A moment hierarchy for spins 1/2 on a polyhedron of 2 triangles, 12 quadrilaterals and 3 hexagons

All 21 sites have spin s = 1/2. H = Σ J Sᵢ·Sⱼ over 36 bonds:
J = 1 on the path 1–2–…–21, 1–4, 1–16, 2–10, 3–7, 3–9, 4–7, 5–16, 6–13, 8–13, 10–18, 11–19, 12–21, 14–21, 15–20, 17–20, 19–21
It has 2,097,152 states and 12 site symmetries. Enclose its ground-state energy E₀.

Bounds are rounded outwards (lower ones down, upper ones up). Gaps and percentages come from the printed bounds.

Luttinger–Tisza. As a matrix, J + diag(μ) ⪰ 0 for μ = 2.8 on {1,2,5,6,8,9,11,12,14,15,17,18}, 2.93 on {3,4,7,19,20,21} and 3.87 on {10,13,16}. Then H + ½Σ μSᵢ² is a sum of squares, and E₀ ≥ −½Σ μ s(s+1) = −½(12×2.8×0.75 + 6×2.93×0.75 + 3×3.87×0.75) ≥ −23.547. With s² instead, unentangled states have ⟨H⟩ ≥ −7.849.

Or split H into solvable pieces and their symmetry images, and add up the minima. S(A) sums the spins on the sites A:
  0.5 S₃·S(2,4,7,9) ≥ −0.5×(1/2)×(2 + 1) = −0.75 [6 images]
  0.5 S₁₀·S(2,9,11,18) ≥ −0.5×(1/2)×(2 + 1) = −0.75; likewise S₁₃·S(6,8,12,14) and S₁₆·S(1,5,15,17)
  0.5 S₁·S(2,4,16) ≥ −0.5×(1/2)×(3/2 + 1) = −0.625 [12 images]
Pairs in several pieces get their full J: 2×0.5 = 1 on 1–2, 1–4, 1–16, 3–4 (and pairs equivalent by symmetry). So E₀ ≥ −6×0.75 − 3×0.75 − 12×0.625 = −14.25. Luttinger–Tisza's optimum would make 0.5 S₁₀·S(2,9,11,18) ≈ −1.45, below its minimum.

Singlets on 1–4, 3–9, 5–6, 7–8, 10–18, 11–19, 12–21, 13–14, 15–20, 16–17 give E₀ ≤ −10×0.75 = −7.5.

Matrix-product states of spin 1/2 keeping 10, 30, 100 and 300 multiplets (3 s) certify E₀ ≤ −11.766, −11.909, −11.912 and −11.912. From below, minimize ⟨H⟩ over moments that obey ⟨O†O⟩ ≥ 0 for O in a growing span of operators, and two commutator conditions that any ground state meets. Quadratics are Sᵢ·Sⱼ, Sᵢ×Sⱼ and the symmetric traceless tensors SᵢᵃSⱼᵇ. Gaps are relative to the best trial energy, −11.912:
  the identity and the 21 spins, which is Luttinger–Tisza with the best μ (24 moments, <0.1 s): E₀ ≥ −23.535, gap 97.6%
  + quadratics on the 36 bonds (182 moments, 0.2 s): E₀ ≥ −12.929, gap 8.5%
  + quadratics on 96 pairs within distance 2 (892 moments, 2 s): E₀ ≥ −12.750, gap 7.0%
  + quadratics on all 210 pairs (1599 moments, 9 s): E₀ ≥ −12.472, gap 4.7%
  + ⟨[H, Sᵢ·Sⱼ×Sₖ]⟩ = 0 (1599 moments, 10 s): E₀ ≥ −12.432, gap 4.4%
  + ⟨[O†, [H, O]]⟩ ≥ 0 (1599 moments, 27 s): E₀ ≥ −12.375, gap 3.9%
  + Sᵢ(Sⱼ·Sₖ) and Sᵢ·Sⱼ×Sₖ on connected sites (4747 moments, 77 s): E₀ ≥ −12.150, gap 2.0%
So −0.5786 ≤ E₀/21 ≤ −0.5672. Entanglement gains at least −7.849 + 11.912 = 4.063, and the enclosure's width, 0.238, is 5.9% of that.

The quadratics gain 11.063 in reaching −12.472. That bound falls to −12.688 (2% of the gain lost) without Sᵢ·Sⱼ, falls to −12.611 (1% of the gain lost) without Sᵢ×Sⱼ and falls to −12.494 (under 1% of the gain lost) without the tensors.

Uncertified mean ⟨Sᵢ·Sⱼ⟩ in the last relaxation (trial state in brackets), for 90 of the 210 pairs:
  distance 1: −0.341 (−0.323) on 6 pairs like 1–2, −0.416 (−0.409) on 12 pairs like 1–4, −0.338 (−0.335) on 12 pairs like 1–16, −0.175 (−0.173) on 6 pairs like 3–4
  distance 2: 0.158 (0.155) on 12 pairs like 1–3, 0.203 (0.202) on 6 pairs like 1–5, 0.061 (0.059) on 12 pairs like 1–7
  distance 3: −0.108 (−0.100) on 12 pairs like 1–6
  distance 4: −0.011 (−0.009) on 6 pairs like 1–12
  distance 5: −0.060 (−0.057) on 6 pairs like 3–20
The pieces' gap of 20% arises as the trial state's unrounded correlations give 0.5 S₃·S(2,4,7,9) ≈ −0.58 against −0.75, 0.5 S₁₀·S(2,9,11,18) ≈ −0.67 against −0.75 and 0.5 S₁·S(2,4,16) ≈ −0.53 against −0.625.

With ⟨H⟩ at most the trial energy, quadratics and commutators certify that in any ground state ⟨Sᵢ·Sⱼ⟩, averaged over the 6 pairs like 3–4, is in [−0.232, −0.102], out of [−0.75, 0.25]. Likewise S(S+1) ≤ 3.4, so the total spin is 1/2.